Pairing of 10 active nucleons in orbits of a spherical Nilsson potential: quasi-spin bounds

Above a frozen core, the model keeps four levels (0h11/2, 1d3/2, 2s1/2, 0h9/2) at ε = 0, 1, 1.3, 5.3 MeV, with room for Ω = 6, 2, 1, 5 time-reversed pairs. All 10 nucleons are paired (seniority 0). With p_j pairs in level j, and S₊ = Σ S_j₊ creating a pair in any state,
H = 2 p₂ + 2.6 p₃ + 10.6 p₄ − G S₊S₋, G = 0.2 MeV.
Bound the lowest energy E in this sector.

Bounds are rounded outwards (lower ones down, upper ones up), and the terms that go into them to the safe side. Gaps come from the printed numbers, unless stated otherwise.

The levels are quasi-spins 3, 1, 1/2, 5/2, with S_j₊S_j₋ = p_j(Ω_j − p_j + 1). The Fermi sea p = (5, 0, 0, 0) gives E ≤ 0 − 0.2·(5·2) = −2. The total quasi-spin is ≤ 7, so its Casimir gives S₊S₋ ≤ 5·10 = 50 and E ≥ 0 − 0.2·50 = −10. The state φ that attains 50 fills each level to 5/14, and has energy (5/14)·59.6 − 10 ≤ 11.286.

Pair vibrations (RPA). Close the lowest level, with six pairs and energy 0. Let b = S_j₋/√Ω_j above and S_j₊/√Ω_j below. Then b†b is at most the number of excitations and [b, b†] ≤ 1, so Bogoliubov's sum of squares for true bosons, if stable, still bounds H from below. Give the bosons the coupling 0.11, and bound the other 0.09 of G by the Casimir. The modes solve
6/z + 2/(2 − z) + 1/(2.6 − z) + 5/(10.6 − z) = 1/0.11.
At z = 1.0161 the left side is at most 5.90494 + 2.03273 + 0.63136 + 0.52171 < 1/0.11, so this chemical potential is stable, and the root below that is ≤ 1.0161. Its shift from the closed level gives the zero-point energy, and the missing pair counts at the chemical potential, so E ≥ 0 − 1.0161 − (1.0161 − 0) − 0.09·50 ≥ −6.533.

Two-level pieces. Write H as a sum of three pieces, each with one step of the spectrum and a share of G, so that E is at least the sum of their minima. With q pairs above level k, a piece is tridiagonal in q, for two quasi-spins that Perron–Frobenius makes maximal.
k | piece | quasi-spins | q | lowest ≥
1 | 2 q − 0.098 S₊S₋ | 3, 4 | 0 to 5 | −1.6723
2 | 0.6 q − 0.016 S₊S₋ | 4, 3 | 0 to 5 | −0.3795
3 | 8 q − 0.086 S₊S₋ | 9/2, 5/2 | 0 to 5 | −2.2703
Piece 1 has diagonal (−0.98, 0.04, 1.452, 3.256, 5.452, 8.04) and off-diagonal −0.098·(√80, √168, √216, √200, √120). Shifted by 1.6723, its pivots are 0.692, 0.602, 0.446, 0.280, 0.269, 5.4 > 0.
Piece 2 has diagonal (−0.32, 0.184, 0.752, 1.384, 2.08, 2.84) and off-diagonal −0.016·(√120, √200, √216, √168, √80). Shifted by 0.3795, its pivots are 0.0595, 0.0472, 0.0467, 0.579, 2.39, 3.2 > 0.
Piece 3 has diagonal (−2.15, 5.506, 13.506, 21.85, 30.538, 39.57) and off-diagonal −0.086·(√125, √192, √189, √128, √45). Shifted by 2.2703, its pivots are 0.120, 0.0913, 0.231, 18.1, 32.8, 42 > 0.
Summing all three, E ≥ −4.323.

Cauchy–Schwarz. With weights w = 0.6105, 0.2132, 0.0808, 0.0955 of sum 1, S₊S₋ ≤ Σ S_j₊S_j₋/w_j, so H ≥ Σ f_j(p_j) with convex f_j:
f₁ = −(0.2/0.6105) p(7 − p), increments −1.966, −1.310, −0.655, 0, 0.655, 1.310
f₂ = 2 p − (0.2/0.2132) p(3 − p), increments 0.124, 2.000
f₃ = 2.6 p − (0.2/0.0808) p(2 − p), increments 0.125
f₄ = 10.6 p − (0.2/0.0955) p(6 − p), increments 0.129, 4.317, 8.506, 12.694, 16.883
The 5 smallest increments end at 0.124 (next: 0.125) and give p = (4, 1, 0, 0), so E ≥ −3.9313 + 0.1238 + 0 + 0 ≥ −3.808.

Barta. No off-diagonal element of H is positive, so E is at least the least local energy Hψ/ψ of any ψ > 0. With the amplitude Π x_j^p_j on each placement of the 5 pairs, Hψ/ψ = Σ 2ε_j p_j − G[5 + (Σ p_j/x_j)(Σ (Ω_j − p_j) x_j)]. For x = 1, 0.371, 0.371, 0.128, the five lowest of the 27 fillings p and the highest are
(2, 2, 1, 0): 6.6 − 0.2·(5 + 10.0863·4.64) ≥ −3.761
(5, 0, 0, 0): 0 − 0.2·(5 + 5·2.753) ≥ −3.753
(3, 2, 0, 0): 4 − 0.2·(5 + 8.3909·4.011) ≥ −3.732
(0, 0, 0, 5): 53 − 0.2·(5 + 39.0625·7.113) ≥ −3.571
(4, 1, 0, 0): 2 − 0.2·(5 + 6.6955·3.382) ≥ −3.529
(2, 0, 0, 3): 31.8 − 0.2·(5 + 25.4375·5.369) ≥ 3.485
So E ≥ −3.761.

The projected BCS state (S₁₊ + 0.34 S₂₊ + 0.27 S₃₊ + 0.068 S₄₊)⁵|0⟩/5! has a squared norm of about 11.7, the t⁵ coefficient of (1 + t)⁶ (1 + 0.1156 t)² (1 + 0.0729 t) (1 + 0.004624 t)⁵. It has ⟨p⟩ ≈ 4.44, 0.384, 0.127, 0.0435 and, from unrounded values, Σ 2ε_j⟨p_j⟩ ≤ 1.56089 and ⟨S₊S₋⟩ ≥ 23.88237, so E ≤ 1.56089 − 0.2·23.88237 ≤ −3.2155. Barta's least and greatest local energies Hψ/ψ for a converged ψ > 0 (27 components, 10 ms) give −3.2244 ≤ E ≤ −3.2243, with ⟨p⟩ ≈ 4.44, 0.384, 0.128, 0.0442. That upper bound is a gain of 1.2243 MeV on the sea, of which this projected state misses 0.72%.

The column G = 0.2 gives the gap from each lower bound above to −3.2243, as a share of that gain. The other two use their own gains, and retuned, unrounded bounds.
method | G = 0.05 | G = 0.2 | G = 0.8 | time
Casimir | 3659% | 553% | 88% | <1 ms
bosons | 222% | 270% | 67% | 50 ms
two-level pieces | 150% | 90% | 5.3% | 30 ms
Cauchy–Schwarz | 0.78% | 48% | 50% | 70 ms
Barta | 112% | 44% | 7.4% | 30 ms